A moment bootstrap for the spinless t–V model on the sodalite net at n = 1/2

Spinless fermions move on an infinite three-dimensional lattice with sites A, B, C, D, E and F in each cell. Each cell's bonds, with the far end's cell offset in brackets, are A–B, A–C, B–D, C–E, D–F, E–F, A–E(1,0,0), B–F(1,0,0), C–B(0,1,0), E–D(0,1,0), D–A(0,0,1), F–C(0,0,1). Each site has four bonds.

  H = Σ_bonds [−t T_ij + V q_i q_j],

with T_ij = c†_i c_j + h.c. and q_i = n_i − ½. Here t = 1 and V = 4. There are n = 1/2 fermions per site, or 3 per cell, and e is the ground-state energy per site. Which families of operators raise the lower bound on e most?

Bounds on e are rounded outwards (lower ones down, upper ones up), and a tiny safety margin can shift even round values. Gaps and percentages come from the rounded bounds.

For any operators O_a, the matrix ⟨O_a† O_b⟩ is positive semidefinite. The expectation values (moments) of a ground state averaged over the symmetries of H, particle–hole included, obey this. So the least energy of all symmetric moments that do, and that have the given density, is a lower bound, which a sum of squares certifies. Sites are named by position, so B100 is site B of cell (1,0,0). The equation of motion
  [c(A001), H] = −[c(D000) + c(B001) + c(C001) + c(E101)] + 4 [q(D000) + q(B001) + q(C001) + q(E101)] c(A001)
suggests which O to try.

Positive density matrices on single bonds, kept throughout, give e ≥ −4.00001. At that optimum the amplitudes g = ⟨c†_i c_j⟩ around a site have Σg² = 4 × 0.500² ≈ 1.000, above Pauli's limit ⟨n⟩(1 − ⟨n⟩) = 0.500 × 0.500 ≈ 0.250. Operators are taken from windows: those of radius 0 to 4, counted in bonds, around the site A000 hold 1, 5, 15, 35 and 69 sites. Taking as O every c_i and c†_i in the largest window gives −2.84818. With windows of radius 0, 1, 2, 3 and 4 this bound is −4.00001, −3.00001, −2.89443, −2.86110 and −2.84818.

Upper bounds come from trial states. Uncorrelated sites, filled at random, have energy 0. A Hartree–Fock state in a doubled cell (densities that differ by up to 0.95 on equivalent sites) gives e ≤ −2.16009. Separate rods holding 7/9 of the bonds, in matrix-product states of bond dimension 20, give e ≤ −1.33234. A gap is the distance from a lower bound to −2.16009, relative to the energy 2.16009 gained over the uncorrelated sites.

Each round now tries every remaining family and keeps the best. One-site operators fill the window of radius 4, and the others that of radius 3, which has 44 bonds. Here a pair i, j is a bond; a triple i, j, k is any three connected sites; l is two bonds from i. Adjoints are included. The 7-site ρ is the density matrix of the sites A000 B000 C100 E100 F100 B110 D110. A ground state also has ⟨[H, O]⟩ = 0, which is tried for number-conserving O of low degree whose equation needs no new moments. Trials above a size limit were skipped. Each entry is the rise of the rounded lower bound, in percent of the distance 0.68809 from −2.84818 to the upper bound, and 0 stands for anything under 0.05.
family | new moments at first | round 1 | round 2 | round 3
{n_i, c†_i c_j} | 136 | 75.8 | 1.5 | kept
c_i c_j | 45 | 0 | 0 | 0
q_i c_j | 138 | 94.7 | 0.9 | 0.3
c_i c_j c_k | 104 | 0 | 0.4 | 0.2
c†_i c_l | 358 | 0 | 0 | not tried
c_i c_l | 183 | 0 | 0 | 0
q_i c_l | 357 | 0 | 0.9 | 0.5
7-site ρ | 143 | 96.4 | kept | kept
⟨[H, O]⟩ = 0 | 0 | no equations | 0 | 0
Once 7-site ρ is in, the gain from q_i c_l grows from 0% to 0.9%. Most of what q_i c_j offered in round 1 is also supplied by 7-site ρ. Most of what {n_i, c†_i c_j} offered in round 1 is also supplied by 7-site ρ.

In the ladder each row adds to those above it. The last columns are some uncertified means at one optimum. Sums and limits use their unrounded values.
added | moments | largest matrix | seconds for this solve alone | lower bound | gap | T_ij | q_i q_j | Σg² | Pauli's limit
bonds only | 2 | 2 | <0.1 | −4.00001 | 85% | 1.000 | −0.250 | 1.000 | 0.250
c_i | 21 | 69 | <0.1 | −2.84818 | 32% | 0.424 | −0.250 | 0.180 | 0.250
7-site ρ | 164 | 69 | 0.1 | −2.18511 | 1.2% | 0.199 | −0.223 | 0.040 | 0.250
{n_i, c†_i c_j} | 289 | 158 | 0.4 | −2.17449 | 0.67% | 0.177 | −0.227 | 0.031 | 0.250
q_i c_l | 628 | 257 | 4 | −2.17134 | 0.52% | 0.171 | −0.229 | 0.029 | 0.250
all the others at once | 1763 | 346 | 22 | −2.16967 | 0.44% | 0.167 | −0.230 | 0.028 | 0.250

From the bound −2.17134 after round 3, leaving out 7-site ρ costs 0.03809; {n_i, c†_i c_j} costs 0.00773; q_i c_l costs 0.00315; c_i costs 0.00315.

The gap 0.00958 of the best bound splits among the terms of H by the difference of their uncertified means:
term | coefficient per site | mean in the bound | in the best trial state | part of the gap
T_ij | −2 | 0.16658 | 0.15524 | 0.0227
q_i q_j | 8 | −0.22956 | −0.23120 | −0.0131

Result: −2.16967 ≤ e ≤ −2.16009, a gap of 0.44%.